Quantum energy of scalar vibrations on a three-dimensional net with coordination 3 and 5 at T = 1/2

The infinite net has sites A, B, C and D in each cell (r₁,r₂,r₃). The bonds are A–B, A–B(1,−1,0), A–C, A–D(0,−1,0), A–D(0,−1,−1), B–C(−1,0,0), B–D, B–D(0,0,−1), C–D and their translates, where a bare letter means cell 0. Each site has one displacement u, with mass 1 on A, B, D and 4 on C. Bonds have energy ½κ(u − u′)², with κ = 1 on every bond. With ħ and Boltzmann's constant 1, bound W, the excess of the quantum over the classical mean energy per mode.

Bounds are rounded outwards (lower ones down, upper ones up), and the gaps between them come from the printed numbers.

W is the mean of g = T(y coth y − 1), y = √x, over the eigenvalues x = ω² of D, the matrix of force constants with each row divided by the mass of its site. As a sum of 2Tx/(x + ν²) over Matsubara frequencies ν, g(x) has derivatives of alternating sign. The absolute entries of D map the site weights (2, 2, 1, 2) to (19, 19, 9/4, 19), at most 19/2 times as much, so x ≤ 19/2.

Each of the three sites A, B and D has one spring to mass 4 and four springs to mass 1, so Dᵢᵢ = 5 and (D²)ᵢᵢ = 5² + 1/4 + 4×1 = 117/4.
Site C has three springs to mass 1, so Dᵢᵢ = 3/4 and (D²)ᵢᵢ = (3/4)² + 3×1/4 = 21/16.

For k = 0, 1, …, the moments mₖ = ⟨xᵏ⟩ begin 1, 63/16, 1425/64, 36375/256, 991329/1024, 28218983/4096. The means of (19/2 − x)xᵏ begin 89/16, 969/64, 17775/256, 390921/1024, 9451519/4096.

A Gauss, Radau or Lobatto rule replaces the spectrum by a few weighted nodes with the same moments up to order K, fixing none, one or both ends of x's range as nodes. The others are the roots of a polynomial that is orthogonal under the weight which vanishes at those ends. The rule integrates a Hermite interpolant of g, whose remainder has one sign, so rules with a node at 0 give lower bounds and the others upper bounds.
K = 1: Lobatto gives (89/152) g(0) + (63/152) g(19/2), so W ≥ 0.434.
   Gauss gives g(63/16), so W ≤ 0.531.
K = 2: Radau gives (577/1900) g(0) + 0.6963 g(475/84), so W ≥ 0.494.
   Radau gives 0.8207 g(969/356) + 0.1793 g(19/2) ≈ 0.319 + 0.188, so W ≤ 0.507.
K = 3: Lobatto gives 0.2380 g(0) + 0.67185 g(4.586) + 0.090151 g(19/2) ≈ 0 + 0.4036 + 0.0944, so W ≥ 0.4980.
   Gauss, from the roots of 2308x² − 18575x + 21750, gives 0.51663 g(1.4223) + 0.48337 g(6.6258) ≈ 0.11223 + 0.38770, so W ≤ 0.5000.
K = 4: Radau, from the roots of 14500x² − 147491x + 310775, gives 0.1702 g(0) + 0.48212 g(2.9803) + 0.347722 g(7.19150) ≈ 0 + 0.202307 + 0.296771, so W ≥ 0.49907.
   Radau, from the roots of 428676x² − 2927999x + 2618826, gives 0.42638657 g(1.0584194) + 0.5265764 g(5.771912) + 0.047037 g(19/2) ≈ 0.0703925 + 0.3797019 + 0.0492759, so W ≤ 0.49938.
K = 5: Lobatto, from the roots of 5237652x² − 46039607x + 79070427, gives 0.1417 g(0) + 0.409769 g(2.34079) + 0.420520 g(6.44933) + 0.028026 g(19/2) ≈ 0 + 0.139425 + 0.330396 + 0.029360, so W ≥ 0.499181.
   Gauss, from the roots of 2538276x³ − 32282563x² + 106423079x − 60912672, gives 0.330195 g(0.721189) + 0.4316823 g(4.353089) + 0.2381227 g(7.644025) ≈ 0.0379029 + 0.2485865 + 0.2127400, so W ≤ 0.499230.

Gaps are relative to the last row's midpoint, W ≈ 0.499.
K | W ≥ | W ≤ | gap/W
6 | 0.4992114 | 0.4992182 | 0.0014%
7 | 0.4992144 | 0.4992157 | 0.00026%
8 | 0.49921524 | 0.49921539 | 3.0×10⁻⁵%
These rules and 16 exact moments took 0.1 s. The Wigner–Kirkwood series begins 21/32 − 95/384 + 2425/16128 − 330443/3225600 ≈ 0.4568. At K = 8, knowing only x ≤ 19 gives W ≤ 0.49921547, and having no ceiling W ≤ 0.49921561, which multiply the gap by 1.5 and 2.5.

Taking diagonal elements on D alone, with moments 1, 5, 117/4, 3003/16, 82045/64, 2342827/256, …, bounds its kinetic energy per coordinate: 0.563790312 ≤ ⟨p²/2m⟩ ≤ 0.563790368, where classically it is 1/4.